Blume–Capel model on the diamond lattice, with J₁, J₃, h and D

The infinite diamond lattice has sites (0,0,0), (1,1,1), repeated with periods (2,2,0), (2,0,2) and (0,2,2), with metric R² = x² + y² + z². Each site has a spin S = 0 or ±1, and H = Σ J SᵢSⱼ + Σ D Sᵢ² − Σ h Sᵢ, counting each pair once, with couplings labelled by symmetry class.

class | R² | example | pairs per site
1 | 3 | (0,0,0) to (1,1,1) | 2
3 | 11 | (0,0,0) to (−3,1,1) | 6

Bound the ground-state energy per site, E₀, for (J₁, J₃, h, D) = (4, 1, 26, 3), (−3, 1, 8, 6), (3, −1, 1, 1), (4, −1, 7, 7), (−10, 5, 29, 1), (8, −1, 9, 2) and (−3, −1, 1, 3).

With spatial averages M = ⟨S⟩, Q = ⟨S²⟩ and C = ⟨SᵢSⱼ⟩, the energy per site is E = 2J₁C₁ + 6J₃C₃ − hM + DQ. An inequality that holds in every state of a small cluster can be averaged over all the cluster's symmetry images. That makes it a linear constraint on these moments in any configuration, periodic or not. Below, a, b, c, … are the values on a cluster's sites, in order, and brackets give the classes of their pairs. Each step adds a constraint that the last optimum violates, and minimizes E again. The steps were picked from a wider search, with the final certificate known.

For (4, 1, 26, 3), E = −26M + 3Q + 8C₁ + 6C₃. Term by term, E ≥ −40 at the moments (M, Q, C₁, C₃) = (1, 0, −1, −1).
On the site a (0,0,0), the integer N = a has ⟨N⟩ = M and ⟨N²⟩ = Q, so N(N−1) ≥ 0 gives L₁ = −M + Q ≥ 0. It was −1 at the last optimum; now linear programming gives E ≥ −37 at (1, 1, −1, −1).
On (0,0,0), (1,1,1) [in class 1], (a+b−1)(a+b−2) ≥ 0 gives L₂ = 1 − 3M + Q + C₁ ≥ 0. It was −2; now E ≥ −21 at (1, 1, 1, −1).
On (0,0,0), (−3,1,1) [in class 3], (a+b)(a+b−1) ≥ 0 gives L₃ = −M + Q + C₃ ≥ 0. It was −1; now E ≥ −53/3 at (1/3, 1, −1, −2/3).
On the sites of L₂, (a+b)(a+b−1) ≥ 0 gives L₄ = −M + Q + C₁ ≥ 0. It was −1/3; now E ≥ −17 at (1/2, 1, −1/2, −1/2).
On the sites of L₃, −a − b + ab ≥ −1 in all 3² states, so L₅ = 1 − 2M + C₃ ≥ 0. It was −1/2; now E ≥ −14 at (1/2, 1, −1/2, 0).
On the sites of L₂, −a − b + ab ≥ −1 in all 3² states, so L₆ = 1 − 2M + C₁ ≥ 0. It was −1/2; now E ≥ −23/2 at (1/2, 1/2, 0, 0).
The certificate is E + 23/2 = (1/2)L₁ + (5/2)L₃ + (7/2)L₅ + 8L₆, in which no term is negative. From above, a search of periodic cells suggests S = +1 where x ≡ 0 mod 2; otherwise S = 0 (2-site cell). Per cell SᵢSⱼ sums to 0 over 4 and 0 over 12 pairs, which matches the optimum, so E₀ = −23/2.
Relative to the ordering energy (a uniformly random configuration’s energy minus this one’s), 2 + 23/2 = 27/2, the gap went 211%, 189%, 70%, 46%, 41%, 19%, 0, and dropping one constraint reopens it to 26% (L₅) or 19% (L₆). Dropping just L₁ or L₃ costs nothing. For general couplings the multipliers are (h + D − 4J₁ − 12J₃)/2 on L₁, (4J₁ + 12J₃ − h + D)/2 on L₃, (h − 4J₁ − D)/2 on L₅ and 2J₁ on L₆. Varying h alone, the proof holds for 25 ≤ h ≤ 31. Below 25 the structure is beaten by S = −1 where x ≡ 1 mod 2; otherwise S = +1 (2-site cell), with moments (0, 1, −1, −1). Above 31 it is beaten by S = +1 everywhere, with moments (1, 1, 1, 1).

For (−3, 1, 8, 6), E = −8M + 6Q − 6C₁ + 6C₃. With L₁ to L₆, E ≥ −7 at (1/2, 1/2, 1, 0).
On the sites of L₂, (b−a)(b−a−1) ≥ 0 gives L₇ = Q − C₁ ≥ 0. It was −1/2; now E ≥ −6 at (0, 1, 1, −1).
On the tetrahedron a (0,0,0), b (2,2,0), c (3,−1,1), d (1,1,1) [ad, bd in class 1; ab, cd in a further class 2, with R² = 8; ac, bc in 3], N = a+b+c−d has ⟨N⟩ = 2M and ⟨N²⟩ = 4Q − 4C₁ + 4C₃, so N(N−1) ≥ 0 gives L₈ = −M + 2Q − 2C₁ + 2C₃ ≥ 0. It was −2; now E ≥ −10/3 at (2/3, 2/3, 2/3, 1/3).
On the sites of L₈, N = a+b+c−d has ⟨N⟩ = 2M and ⟨N²⟩ = 4Q − 4C₁ + 4C₃, so (N−1)(N−2) ≥ 0 gives L₉ = 1 − 3M + 2Q − 2C₁ + 2C₃ ≥ 0. It was −1/3; now E ≥ −5/2 at (1/2, 1/2, 1/2, 1/4).
The certificate is E + 5/2 = (1/2)L₈ + (5/2)L₉. Take S = +1 where x + y − z ≡ 0, 1 mod 8; otherwise S = 0 (4-site cell). Per cell SᵢSⱼ sums to 3 over 8 and 3 over 24 pairs, and the moments are (1/2, 1/2, 3/8, 1/8), so E₀ = −5/2.
Relative to the ordering energy, 4 + 5/2 = 13/2, the gap went 69%, 54%, 13%, 0, and dropping one constraint reopens it to 13% (L₈) or 13% (L₉). The simpler choice of S = +1 everywhere has moments (1, 1, 1, 1), so the certificate's nonzero term is L₈ = 1, and it lies (1/2)·1 = 1/2 above the lower bound.

For (3, −1, 1, 1), E = −M + Q + 6C₁ − 6C₃. With L₁ to L₉, E ≥ −11 at (0, 1, −1, 1).
On the sites of L₈, N = a+b−c+d has ⟨N⟩ = 2M and ⟨N²⟩ = 4Q + 4C₁ − 4C₃, so N(N−1) ≥ 0 gives L₁₀ = −M + 2Q + 2C₁ − 2C₃ ≥ 0. It was −2; now E ≥ −7 at (−1, 1, −1, 1/2).
On the sites of L₈, N = a+b−c+d has ⟨N⟩ = 2M and ⟨N²⟩ = 4Q + 4C₁ − 4C₃, so N(N+1) ≥ 0 gives L₁₁ = M + 2Q + 2C₁ − 2C₃ ≥ 0. It was −2; now E ≥ −5 at (0, 1, −1, 0).
The certificate is E + 5 = 2L₁₀ + L₁₁ + 5(1 − Q). Take S = −1 where x + y − z ≡ 0, 5 mod 8; otherwise S = +1 (4-site cell). Per cell SᵢSⱼ sums to −4 over 8 and 12 over 24 pairs, and the moments are (0, 1, −1/2, 1/2), so E₀ = −5.
Relative to the ordering energy, 2/3 + 5 = 17/3, the gap went 106%, 35%, 0, and dropping one constraint reopens it to 28% (L₁₀) or 35% (L₁₁). The simpler choice of S = +1 where x ≡ 0 mod 2; otherwise S = 0 (2-site cell) has moments (1/2, 1/2, 0, 0), so the certificate's nonzero terms are L₁₀ = 1/2, L₁₁ = 3/2 and 1 − Q = 1/2, and it lies 2·(1/2) + 3/2 + 5·(1/2) = 5 above the lower bound.

For (4, −1, 7, 7), E = −7M + 7Q + 8C₁ − 6C₃. With L₁ to L₁₁, E ≥ −3/2 at (1/2, 1/2, 0, 1/4).
On the tetrahedron a (2,−2,0), b (0,0,0), c (1,1,1), d (2,0,2) [bc, cd in 1; ab, ad, bd in 2; ac in 3], N = 2b+3c+2d−a has ⟨N⟩ = 6M and ⟨N²⟩ = 18Q + 24C₁ − 6C₃, so (N−2)(N−3) ≥ 0 gives L₁₂ = 1 − 5M + 3Q + 4C₁ − C₃ ≥ 0. It was −1/4; now E ≥ −10/7 at (4/7, 4/7, 1/7, 3/7).
On the sites of L₈, N = a+b−c+d has ⟨N⟩ = 2M and ⟨N²⟩ = 4Q + 4C₁ − 4C₃, so (N−1)(N−2) ≥ 0 gives L₁₃ = 1 − 3M + 2Q + 2C₁ − 2C₃ ≥ 0. It was −1/7; now E ≥ −11/8 at (1/2, 5/8, 0, 3/8).
On a (1,−1,−1), b (0,0,0), c (2,2,0), d (1,1,1), e (2,0,2), add these lines, whose means follow the arrows:
  −3(b + c + e) − 7d → −16M
  3d² + 2a² + b² + c² + e² → 8Q
  4(cd + de) + 2(ab + bd) → 12C₁
  −2(ac + ae) → −4C₃
  2ce − 2ad → 0, in class 2
Over 3⁵ states the least sum is −4, so L₁₄ = 1 − 4M + 2Q + 3C₁ − C₃ ≥ 0. It was −1/8; now E ≥ −5/4 at (1/2, 1/2, 1/8, 3/8).
The certificate is E + 5/4 = (9/4)L₁₀ + (1/4)L₁₃ + L₁₄. Take S = +1 where x + y − z ≡ 0, 5 mod 8; otherwise S = 0 (4-site cell). Per cell SᵢSⱼ sums to 1 over 8 and 9 over 24 pairs, which matches the optimum, so E₀ = −5/4.
Relative to the ordering energy, 14/3 + 5/4 = 71/12, the gap went 4.2%, 3.0%, 2.1%, 0, and dropping one constraint reopens it to 19% (L₁₀), 1.4% (L₁₃) or 2.1% (L₁₄). For general couplings the multipliers are 3J₃ + D − J₁ on L₁, (3J₁ + 3J₃ − 2h + 2D)/4 on L₁₀, (2h − 5J₁ − 21J₃ − 2D)/4 on L₁₃ and J₁ + 3J₃ on L₁₄. Varying h alone, the proof holds for 13/2 ≤ h ≤ 23/2.

For (−10, 5, 29, 1), E = −29M + Q − 20C₁ + 30C₃. With L₁ to L₁₄, E ≥ −29 at (0, 1, 0, −1).
On a (3,1,−1), b (2,−2,0), c (0,0,0), d (−1,−1,1), e (1,1,1), f (2,0,2), add:
  −3(a + b + d + f) → −12M
  −(ce + ef) − 3cd → −5C₁
  3(ac + af + bd + df) + 2ab + be → 15C₃
  2bf − (ae + bc) → 0, in class 2
Over 3⁶ states the least sum is −10, so L₁₅ = 10 − 12M − 5C₁ + 15C₃ ≥ 0. It was −5; now E ≥ −599/21 at (10/21, 1, 5/7, −1/21).
On the tetrahedron a (0,0,0), b (2,2,0), c (3,−1,1), d (1,1,1), add:
  d − (a + b + c) → −2M
  −(ad + bd) → −2C₁
  ac + bc → 2C₃
  ab − cd → 0, in class 2
Over 3⁴ states the least sum is −2, so L₁₆ = 1 − M − C₁ + C₃ ≥ 0. It was −5/21; now E ≥ −649/26 at (5/13, 21/26, 5/13, −3/13).
On the sites of L₁₅, add:
  −2c − 3d − 5(b + f) − 9a → −24M
  4a² → 4Q
  −(ce + ef) − 3cd → −5C₁
  5(ac + af) + 4ab + 3(bd + df) + be → 21C₃
  2bf − (ae + bc) → 0, in class 2
Over 3⁶ states the least sum is −12, so L₁₇ = 12 − 24M + 4Q − 5C₁ + 21C₃ ≥ 0. It was −10/13; now E ≥ −322/13 at (5/13, 1, 5/13, −3/13).
The certificate is E + 322/13 = (1/26)L₅ + (31/52)L₁₅ + (205/13)L₁₆ + (1/4)L₁₇. Take S = −1 where x + y − z ≡ 0, 1 mod 8; otherwise S = +1 (4-site cell). Per cell SᵢSⱼ sums to 4 over 8 and −12 over 24 pairs, and the moments are (0, 1, 1/2, −1/2), so −322/13 ≤ E₀ ≤ −24. The gap, (1/26)·(1/2) + (1/4)·3 = 10/13, comes from L₅ = 1/2 and L₁₇ = 3. The search did not close it.
Relative to the ordering energy, 2/3 + 24 = 74/3, the gap went 20%, 18%, 3.9%, 3.1%, and dropping one constraint widens it to 7.6% (L₁₅), 18% (L₁₆) or 3.9% (L₁₇). Dropping just L₅ costs nothing. The simpler choice of S = +1 everywhere has moments (1, 1, 1, 1), so the certificate's nonzero terms are L₁₅ = 8 and L₁₇ = 8, and it lies (31/52)·8 + (1/4)·8 = 88/13 above the lower bound.

For (8, −1, 9, 2), E = −9M + 2Q + 16C₁ − 6C₃. With L₁ to L₁₇, E ≥ −14 at (0, 1, −1, 0).
On the tetrahedron a (−1,1,−1), b (0,0,0), c (2,2,0), d (1,1,1), add:
  −(a + c) − 2(b + d) → −6M
  2(b² + d²) → 4Q
  4(ab + bd + cd) → 12C₁
  −3ac → −3C₃
Over 3⁴ states the least sum is −5, so L₁₈ = 5 − 6M + 4Q + 12C₁ − 3C₃ ≥ 0. It was −3; now E ≥ −98/9 at (2/9, 1, −5/9, 1/3).
On a (−1,1,−1), b (0,0,0), c (2,2,0), d (−1,−1,1), e (1,1,1), f (2,0,2), g (0,2,2), add:
  −(b + c + f + g) − 2e → −6M
  2(ce + ef + eg) + ab + bd → 8C₁
  −(ac + ag + df + dg) → −4C₃
  cf + cg + fg − (ae + bg + de) → 0, in class 2
Over 3⁷ states the least sum is −6, so L₁₉ = 3 − 3M + 4C₁ − 2C₃ ≥ 0. It was −5/9; now E ≥ −71/7 at (−1/7, 1, −11/14, 1/7).
On the tetrahedron a (−1,1,−1), b (0,0,0), c (2,2,0), d (1,1,1) [ab, bd, cd in 1; ac in 3], ab − ac + bd + cd ≥ −2 in all 3⁴ states, so L₂₀ = 2 + 3C₁ − C₃ ≥ 0. It was −1/2; now E ≥ −69/7 at (1/7, 1, −5/7, −1/7).
The certificate is E + 69/7 = (3/14)L₆ + (1/2)L₁₈ + (13/7)L₁₉ + (11/14)L₂₀. Take S = −1 at (3,−1,−3), (1,1,−3), (−1,3,−3), (3,3,−3), (0,−2,−2), (−2,0,−2), (3,1,−1), (1,3,−1), (−1,5,−1), (0,−4,0), (2,−2,0), (−4,0,0), (0,0,0), (−2,2,0), (4,4,0), (0,−2,2), (−2,0,2), (2,0,2), (0,2,2), (4,2,2), (2,4,2), (−3,3,3), (−1,5,3), (1,7,3), (0,0,4), (2,2,4), (4,4,4), (1,−3,5), (3,−1,5), (−3,1,5), (5,1,5), (−1,3,5), (1,5,5), (1,−1,7), (−1,1,7), (2,2,8); otherwise S = +1, with periods (6,6,0), (6,−6,0), (6,0,10) (90-site cell). Per cell SᵢSⱼ sums to −108 over 180 and −20 over 540 pairs, and the moments are (1/5, 1, −3/5, −1/27), so −69/7 ≤ E₀ ≤ −413/45. The gap, (1/2)·(32/45) + (13/7)·(2/27) + (11/14)·(32/135) = 214/315, comes from L₁₈ = 32/45, L₁₉ = 2/27 and L₂₀ = 32/135. The search did not close it.
Relative to the ordering energy, 4/3 + 413/45 = 473/45, the gap went 46%, 16%, 9.2%, 6.5%, and dropping one constraint widens it to 9.2% (L₁₈), 16% (L₁₉) or 9.2% (L₂₀). Dropping just L₆ costs nothing. The simpler choice of S = −1 where x + y − z ≡ 0, 5 mod 8; otherwise S = +1 (4-site cell) has moments (0, 1, −1/2, 1/2), so the certificate's nonzero terms are L₆ = 1/2 and L₁₈ = 3/2, and it lies (3/14)·(1/2) + (1/2)·(3/2) = 6/7 above the lower bound.

For (−3, −1, 1, 3), E = −M + 3Q − 6C₁ − 6C₃. With L₁ to L₂₀, E ≥ −10 at (1, 1, 1, 1).
The certificate is E + 10 = L₁ + 2L₇ + 4(1 − C₁) + 6(1 − C₃). Take S = +1 everywhere. Per cell SᵢSⱼ sums to 4 over 4 and 12 over 12 pairs, which matches the optimum, so E₀ = −10.
Relative to the ordering energy, 2 + 10 = 12, dropping one constraint reopens the gap to 17% (L₇). Dropping just L₁ costs nothing. As M = 1 − L₁ + L₇ − (1 − C₁), and M ≤ 1 always, any configuration within ε of E₀ has 1 − ε ≤ M ≤ 1.

The searches whose results were kept took 4 s.